The Hartree–Fock weight in hydrogen sulfide, from energy moments

Hydrogen sulfide, H₂S, lies in the yz plane, with z pointing from S along the bisector of its two equal bonds. It has S–H = 1.35 Å and ∠HSH = 92°. Ĥ is the Coulomb Hamiltonian of 8 electrons (10 more are frozen) in 6 orbitals: 4a₁² 2b₂² 5a₁² 2b₁² of Hartree–Fock (RHF) in cc-pVDZ, and the 2 virtual combinations closest to the STO-3G space. Its rounded integrals define a finite-basis problem, not the continuum one. Energies are in mEh, with totals counted from E(RHF) = −398.694 Eh. The Fock levels are 4a₁ −976 (73% on S), 2b₂ −581 (52% on H), 5a₁ −495 (79% on S), 2b₁ −380 (100% on S), 3b₂ 370 (52% on S) and 6a₁ 446 (52% on H). Percentages are uncertified weights of orbitals on sets of like atoms and, below, of vectors in excitations i → a of the RHF determinant (only the largest are listed).

ψ is the lowest of 37 ¹A₁ states (in C₂v), with energy E₀. Bound w = |⟨Φ|ψ⟩|², for the RHF determinant Φ, from its Lanczos coefficients a_k (diagonal) and b_k, which encode its energy moments, and a sharp floor under the second level. Bounds are rounded outwards. Widths are taken from the printed bounds; other table entries, intermediate steps and diagnostics use unrounded values.

As exceptions, (V/D)², the share of the variance and the share of the slack come from the printed numbers.

The second ¹A₁ level (63% 5a₁ → 6a₁), rounded down, is β = 550. A verified Cholesky factorization of Ĥ − β plus a rank-one term proves that only ψ lies below it (this step needs the whole matrix, and is not timed below). So w is Φ's whole weight below 550. These are the heaviest excitations in ψ, each with the norm V and mean energy D of its part of ĤΦ, and the first-order weight (V/D)² (all uncertified):
excitation | coupling V | energy D | (V/D)² | weight in ψ
2b₂ 5a₁ → 3b₂ 6a₁ | 102 | 1298 | 0.0062 | 0.0075
2b₂² → 3b₂² | 95 | 1238 | 0.0059 | 0.0056
5a₁² → 3b₂² | 61 | 1112 | 0.0030 | 0.0026
4a₁ 2b₂ → 3b₂ 6a₁ | 78 | 1823 | 0.0018 | 0.0026
2b₂² → 6a₁² | 64 | 1332 | 0.0023 | 0.0021

Their V² make up 71% of the variance, b₁² = 215.97². With a₁ = 0, Cantelli's inequality gives w ≥ 550²/(550² + 215.97²) ≈ 0.866. Next, a₂ = 1444.29, so the Ritz values are 722.145 ∓ √(722.145² + 215.97²) = −31.60 and 1475.89. As E₀ is below the first, averaging (Ĥ − 1475.89)² in Φ gives w ≤ (215.97² + 1475.89²)/1507.49² ≈ 0.980 (Gauss). For the other side, the pivots of the Lanczos matrix minus β start from d₁ = −550, with d₂ = 1444.29 − 550 + 215.97²/550 = 979.1. Closing the chain with a* = β + b₂²/d₂ = 550 + 431.48²/979.1 = 740.1 makes β an eigenvalue, with the levels −37.5, 550 and 1672 (Gauss–Radau) and the lowest eigenvector (1, −0.1738, 0.0964). No spectrum with these moments has less weight below β (Chebyshev–Markov–Stieltjes), so w ≥ 1/(1 + 0.1738² + 0.0964²) > 0.961.

Repeating this for 6 steps (0.4 ms to find a_k and b_k), the lowest levels also enclose E₀ (Lehmann, Ritz). The last column uses the uncertified w = 0.97477:
k | a_k | b_k | d_k | a* | E₀ ≥ | E₀ ≤ | w ≥ | w ≤ | width/(1 − w)
1 | 0 | 216 | −550 | 465 | −84.9 | 0 | 0.866 | 1 | 5.3
2 | 1444 | 431 | 979 | 740 | −37.6 | −31.6 | 0.961 | 0.980 | 0.75
3 | 2094 | 653 | 1354 | 865 | −34.15 | −33.54 | 0.9731 | 0.9755 | 0.095
4 | 2389 | 777 | 1524 | 946 | −33.806 | −33.733 | 0.97461 | 0.97497 | 0.014
5 | 1795 | 736 | 849 | 1188 | −33.780 | −33.766 | 0.974754 | 0.974835 | 0.0032
6 | 1638 | 621 | 450 | 1407 | −33.7770 | −33.7747 | 0.974768 | 0.974786 | 0.00071

At k = 3, 70% of the slack is in the lower bound, whose spectrum puts 0.0054 at 550. The true second level has 0.00040, and the heaviest excited levels have 0.0078 at 1112 (35% 5a₁² → 3b₂²), 0.0035 at 1232 (28% 2b₂ 5a₁ → 3b₂ 6a₁) and 0.0057 at 1261 (37% 2b₂² → 6a₁²), uncertified. Lowering β to 258 or 83 would leave w ≥ 0.9685 or 0.942. Knowing E₀ = −33.78 would give Eckart's w ≥ 550/583.78 ≈ 0.942, and Gordon's w ≤ 1/(1 + (33.78/215.97)²) ≈ 0.977, and then [0.9726, 0.9750] at k = 2, [0.97458, 0.97482] at k = 3 and [0.974753, 0.974783] at k = 4.

Varying ∠HSH, with new orbitals each time:
∠HSH | b₁ | a₂ | b₂ | β | w ≥ (Cantelli) | w at k = 2 | w later | heaviest excitation
92° | 216 | 1444 | 431 | 550 | 0.866 | [0.961, 0.980] | [0.9731, 0.9755] at k = 3 | 0.75% 2b₂ 5a₁ → 3b₂ 6a₁
120° | 215 | 1440 | 440 | 434 | 0.803 | [0.953, 0.980] | [0.9715, 0.9754] at k = 3 | 0.74% 2b₂ 5a₁ → 6a₁ 3b₂
140° | 216 | 1419 | 476 | 311 | 0.674 | [0.928, 0.979] | [0.9698, 0.9721] at k = 4 | 0.72% 2b₂ 5a₁ → 6a₁ 3b₂
160° | 213 | 1412 | 511 | 191 | 0.446 | [0.866, 0.979] | [0.9661, 0.9690] at k = 5 | 0.95% 2b₂² → 6a₁²